One electron on the bare nuclei of CH₅OPSi (SMILES O=C([SiH3])P)

The 9 nuclei of CH₅OPSi are fixed by this idealized Z-matrix, in bohr and degrees:
O1
C2 O1 2.3
Si3 C2 3.5 O1 121
P4 C2 3.45 O1 117 Si3 180
H5 Si3 2.8 C2 113 O1 0
H6 Si3 2.8 C2 112 O1 120
H7 Si3 2.8 C2 112 O1 −120
H8 P4 2.65 C2 97 O1 −45
H9 P4 2.65 C2 97 O1 45
One nonrelativistic electron in ℝ³ has H = −½Δ − Σ Zᵢ/rᵢ in atomic units. We enclose the deepest levels of this ion, CH₅OPSi⁴⁷⁺.

Bounds are rounded outwards (lower ones down, upper ones up). Percentages come from the printed numbers.

Near a nucleus Z, the other 8 attract by Φ + U₁ + U₂ + …, where the multipole Uₗ has the angular mean square (Mₗrˡ)²/(2l+1), so M₁ is the field. Its 1s level should be near e = −Z²/2 − Φ. Distances are shown rounded, but all sums use them unrounded.
O1: Φ = 6/2.3 + 14/5.08 + 15/4.94 + 1/5.81 + 2×1/6.97 + 2×1/5.17 ≈ 9.246, so e ≈ −41.246. The fields, 1.1 from C2, 0.61 from P4, 0.54 from Si3, 0.037 from H8 and 4 more, combine to M₁ = 2.13; M₂ = 0.602 and M₃ = 0.218.
Si3: Φ = 8/5.08 + 6/3.5 + 15/6.08 + 3×1/2.8 + 2×1/7.64 ≈ 7.089, so e ≈ −105.089. The fields, 0.49 from C2, 0.41 from P4, 0.31 from O1, 0.13 from H5 and 4 more, combine to M₁ = 1.02; M₂ = 0.197 and M₃ = 0.079.
P4: Φ = 8/4.94 + 6/3.45 + 14/6.08 + 1/8.46 + 2×1/6.95 + 2×1/2.65 ≈ 6.822, so e ≈ −119.322. The fields, 0.50 from C2, 0.38 from Si3, 0.33 from O1, 0.14 from H8 and 4 more, combine to M₁ = 1.15; M₂ = 0.190 and M₃ = 0.066.

Cutting space into disjoint balls and their exterior, with Neumann conditions, lowers every level. For a nucleus alone in a ball of radius d, the slopes of hydrogen's regular s and p solutions at Zd give floors, in units of Z²: P (d = 1) has its first two levels above −0.501×225 and −0.126×225; Si (d = 1) has its first two levels above −0.501×196 and −0.127×196; O (d = 0.7) has its first two levels above −0.503×64 and −0.181×64; C (d = 0.7) has no level under −0.522×36; H (d = 0.6) has no level under −2.557. In P4's ball the others attract by at most Σ Z/(distance − 1) ≈ 8/3.94 + 6/2.45 + 14/5.08 + 1/7.46 + 2×1/5.95 + 2×1/1.65, which rounds up to 9.0. The exterior's potential is harmonic, so it is lowest on some ball's surface. For each ball, here are that attraction, the floors under its first two levels, and the floor under the potential on its surface.
ball | others | first | second | surface
O1 | 11.5 | −43.7 | −23.1 | −23.0
C2 | 16.7 | −35.5 | – | −25.3
Si3 | 9.3 | −107.5 | −34.2 | −23.3
P4 | 9.0 | −121.8 | −37.4 | −24.0
H8 (the worst H) | 13.3 | −15.9 | – | −15.0
So at most 3 levels lie under ρ = −37.4, set by P4's second level, and the ground energy is at least −121.8, against −1152 for the united atom. The balls tried give no ρ a full hartree above the 1s levels of C, so those aren't enclosed.

With that count, Temple's lower bound lies about σ²/(−37.4 − e) under the energy of a trial function with variance σ². A plain 1s has σ² ≈ M₁²/Z² + 9M₂²/2Z⁴ + 45M₃²/Z⁶. The factor 1 + Σ Uₗ(1/(lZ²) + r/((l+1)Z)), over l ≤ L, cancels those multipoles and gains about 9M₁²/4Z⁴ + 15M₂²/2Z⁶ + 525M₃²/8Z⁸.
O1: σ² ≈ 2.13²/64 + 0.602²/910 + 0.218²/5825 ≈ 0.071, and with every remainder bounded it is at most 0.072, costing 0.072/3.85 = 0.019. Polarizing gains 0.0025 + 1.0×10⁻⁵ + 1.9×10⁻⁷, and leaves σ² ≤ 0.00064, 6.3×10⁻⁵, 5.1×10⁻⁵ for L = 1, 2, 3.
Si3: σ² ≈ 1.02²/196 + 0.197²/8537 + 0.079²/167323 ≈ 0.0053, and with every remainder bounded it is at most 0.0054, costing 0.0054/67.7 = 8.0×10⁻⁵. Polarizing gains 6.1×10⁻⁵ + 3.9×10⁻⁸ + 2.8×10⁻¹⁰, and leaves σ² ≤ 5.1×10⁻⁶, 6.7×10⁻⁸, 2.8×10⁻⁸ for L = 1, 2, 3.
P4: σ² ≈ 1.15²/225 + 0.190²/11250 + 0.066²/253125 ≈ 0.0059, and with every remainder bounded it is at most 0.0059, costing 0.0059/81.9 = 7.2×10⁻⁵. Polarizing gains 5.9×10⁻⁵ + 2.4×10⁻⁸ + 1.1×10⁻¹⁰, and leaves σ² ≤ 3.6×10⁻⁶, 4.4×10⁻⁸, 2.5×10⁻⁸ for L = 1, 2, 3.

Lehmann's method treats the 3 functions together: if (H−λ)(H−ρ) is negative on the span of m of them, m levels lie between λ and ρ. Terms between sites are bounded by Cauchy–Schwarz. This and Ritz's upper bounds take 0.3 s of interval arithmetic. The table has each level's enclosure without polarization, its widths before rounding as L grows, and the best enclosure.
level | near | L=0 | widths at L=1, 2, 3 | best | width/Φ
1 | P4 | [−119.322502, −119.322430] | 4×10⁻⁸, 5×10⁻¹⁰, 3×10⁻¹⁰ | [−119.322488476, −119.322488475] | 1×10⁻⁸%
2 | Si3 | [−105.089087, −105.089007] | 7×10⁻⁸, 9×10⁻¹⁰, 4×10⁻¹⁰ | [−105.089068659, −105.089068658] | 1×10⁻⁸%
3 | O1 | [−41.265, −41.246] | 0.0002, 1×10⁻⁵, 1×10⁻⁵ | [−41.24860, −41.24858] | 0.0002%

To more digits O1's e is in [−41.2460583, −41.2460582], so level 3 lies between 0.00252 and 0.00255 below it. The balls' −121.8 was 2.1% too low.